Stark shift of FBaBr at 1 kV/cm

Treat FBaBr as a rigid rotor with principal axes a, b and c, ignoring nuclear spin. Its calculated dipole (B3LYP/def2-TZVPPD) is 4.74 D along the a axis and 5.96 D along the b axis. With no angular momentum about the field, a state is a function of the field's direction n = (x, y, z) in the frame (a, b, c). In GHz, with its rounded rotational constants, a coupling of 0.5034 per D·kV/cm and L = −i n×∇ on the unit sphere,

H = 11 L_x² + 0.932 L_y² + 0.859 L_z² − 2.39x − 3y.

Bound its lowest eigenvalue E, and how well 1 kV/cm orients the dipole. All claims are about this model, not about experiment.

Bounds, including derived ones and any figure marked "at least", are rounded outwards (lower ones down, upper ones up), and the field term's minimum is rounded down. Gaps and percentages come from the printed bounds.

The field term alone gives E ≥ −3.83564. To use the kinetic energy, take Barta's bound E ≥ min Hψ/ψ with ψ = exp(k·n). The linear part of this local energy is (1.791k_x − 2.39)x + (11.859k_y − 3)y, when k_z = 0, and the rest is −11(n×k)_x² − 0.932(n×k)_y² − 0.859(n×k)_z². Cancelling the linear part, with k ≈ (1.33, 0.253, 0), proves E ≥ −2.37. The better choice k = (0.7, 0.22, 0) has

Hψ/ψ ≈ −1.1363x − 0.391y − 0.0416x² + 0.2646xy − 0.4209y² − 0.9891z².

Add 0.99(x² + y² + z² − 1), which is zero, and complete the squares:

0.9484(x + 0.1395y − 0.599)² + 0.5506(y − 0.2111)² + 0.00092z² − 1.3549.

Done in exact fractions, this gives E ≥ −1.355.

From above, k = (0.98, 0.24, 0) has |⟨n⟩| = coth 2|k| − 1/(2|k|) = 0.54042, with |k| = 1.0090, and energy (0.54042/1.0090)(0.8955·0.98² + 5.9295·0.24² − 2.39·0.98 − 3·0.24). Hence E ≤ −0.996.

For a convergent ladder, keep the spherical harmonics up to J, and within the rest replace the field term by its minimum, about −3.83564. That lowers H and leaves only shell J + 1 coupled; higher shells lie above 0.859(J + 2)(J + 3) − 3.83564. At J = 0 the coupled levels solve E = −2.39²/[3(−2.045 − E)] − 3²/[3(8.023 − E)], the rest of shell 1 lies at 8.096, and the bound is the least of all these.

J | lower | Ritz (upper) | gap/|E| | time
0 | −2.8 | 0 | 278% | 5 ms
1 | −1.09 | −0.93 | 16% | 4 ms
2 | −1.0071 | −1.0052 | 0.19% | 5 ms
3 | −1.0067155 | −1.0067065 | 0.00089% | 5 ms
4 | −1.0067144 | −1.0067143 | 9.9×10⁻⁶% | 6 ms

So the exponentials miss E by 35% from below and 1.1% from above, and the ladder passes them at J = 1 and J = 2. Second-order perturbation theory, −(2.39²/1.791 + 3²/11.859)/3 = −1.316, is too low by at least 0.30. Harmonic libration about the field, with quanta 2.567 and 7.375, gives half their sum less 3.83564, or 1.135, too high by at least 2.1. Taken alone, the dipole along a gives [−0.81032, −0.81031] and the dipole along b gives [−0.25081, −0.25080]; their sum is too low by at least 0.054.

E is concave in the field, and its slope against the relative field is −√(2.39² + 3²)⟨cos⟩, for the angle between dipole and field. At 0.99 and 1.01 kV/cm it is at least −0.990183 and −1.023323, against at most −1.006714 midway. So (−0.990183 + 1.006714)/0.01 ≤ √(2.39² + 3²)⟨cos⟩ ≤ (−1.006714 + 1.023323)/0.01, and for FBaBr ⟨cos⟩ lies in [0.4309, 0.4331]. The last Ritz state has ⟨n⟩ = (0.529, 0.131, 0), uncertified, for a dipole along (0.623, 0.782, 0). The next eigenvalue of this H, 1.791 above E without a field, lies in [1.964841, 1.964843] by the last row's matrices, which is 2.97155 to 2.97156 above it.

Gaps and ratios use the printed bounds unless stated. Intermediate decimals and uncertified values are each rounded from full precision, but the libration estimate uses the printed ones. The comparisons with E use the table's best bounds, which are tighter than the worked exponentials'.